Two equal rooms joined by two doors

The hard box 0 < x < 12, 0 < y < 5 has a thin hard wall at x = 6, open for 0 < y < 1 and 2 < y < 5. Bound the lowest levels of the continuum −∇².

Bounds, including those on the lowest level's shift, are rounded outwards (lower ones down, upper ones up). Gaps and the shift come from the printed numbers.

Without the wall, the first levels are 169π²/3600 = 0.4633 and 61π²/900 = 0.6689399. With the doors shut, the first is 61π²/900 = 0.6689399. At energy E, the mode sin qy with q = mπ/5 has κ = √(q² − E), and with unit value at the wall and zero at both ends, its slope drops there by D = 2κ coth 6κ.

Weinstein's method lowers the levels by relaxing ψ = 0 on the wall to the single condition ∫gψ dy = 0. Take g = 5 on (1, 1.25), 4 on (1.25, 1.75) and 12 on (1.75, 2), so that G = ∫g sin qy dy = [5 cos(q) − cos(5q/4) + 8 cos(7q/4) − 12 cos(2q)]/q. At E = 0.576:

m | κ | D | G | G²/D ≤
1 | 0.4257i | −1.279 | 5.1912 | −21.07
2 | 1.0016 | 2.003 | 5.213 | 13.57
3 | 1.7254 | 3.451 | 0.514 | 0.08
4 | 2.396 | 4.792 | −3.671 | 2.82
5 | 3.0485 | 6.097 | −3.3856 | 1.88
6 | 3.6927 | 7.385 | −0.038 | 0.01
7 | 4.3323 | 8.665 | 1.980 | 0.46
8 | 4.969 | 9.938 | 0.752 | 0.06
9 | 5.604 | 11.21 | −1.326 | 0.16
10 | 6.237 | 12.47 | −1.114 | 0.10

The later terms add at most 1.65, for a total of at most −0.28. A negative total means that the constraint removes the one level below E, so λ₁ ≥ 0.576. From above, let ψ solve −∇²ψ = Eψ in each room. Across the doors it is piecewise linear, with 0 at the ends and 1 at 0.5, 5 at 2.5 and 6 at 3.5. Its transform is F = [4 sin(q/2) − 2 sin(q) − 10 sin(2q) + 9 sin(5q/2) + 5 sin(7q/2)]/q². At E = 0.587:

m | κ | D | F | F²D ≤
1 | 0.43842i | −1.564 | 9.106 | −129.6
2 | 0.9961 | 1.992 | −6.449 | 82.9
3 | 1.722 | 3.444 | −0.068 | 0.1
4 | 2.3936 | 4.787 | 2.387 | 27.3
5 | 3.0467 | 6.093 | 0.811 | 4.1
6 | 3.691 | 7.382 | −0.112 | 0.1
7 | 4.331 | 8.662 | −0.424 | 1.6
8 | 4.968 | 9.936 | 0.213 | 0.5
9 | 5.603 | 11.21 | 0.781 | 6.9
11 | 6.869 | 13.74 | −0.523 | 3.8

The modes that the table skips have F = 0. The later terms add at most 2.2, for a total of at most −0.1. This has the sign of ∫|∇ψ|² − Eψ², so λ₁ ≤ 0.587. With several functions of each kind the sums become matrices, whose negative eigenvalues count the levels. The first row below starts afresh, with a constant g on each piece of wall and a single hat function in each door, and later rows subdivide these, most finely near the wall's tips. Levels that the first row already fixes to within 0.05% are left out.

functions g, ψ | λ₁ | λ₃ | λ₅ | λ₁'s gap/shift | time
1, 2 | 0.570 to 0.604 | 1.135 to 1.208 | 1.779 to 1.796 | 38% | 0.2 s
4, 5 | 0.5768 to 0.5838 | 1.151 to 1.168 | 1.781 to 1.791 | 7.8% | 0.1 s
8, 12 | 0.5788 to 0.5805 | 1.155 to 1.160 | 1.782 to 1.784 | 1.9% | 0.2 s
18, 27 | 0.57946 to 0.57961 | 1.156 to 1.158 | 1.782 to 1.783 | 0.17% | 0.4 s

The shift of λ₁ from the shut room is 0.08932 to 0.08948, and the table divides by the first. This shift is also the splitting from the lowest odd state, since that ignores the doors.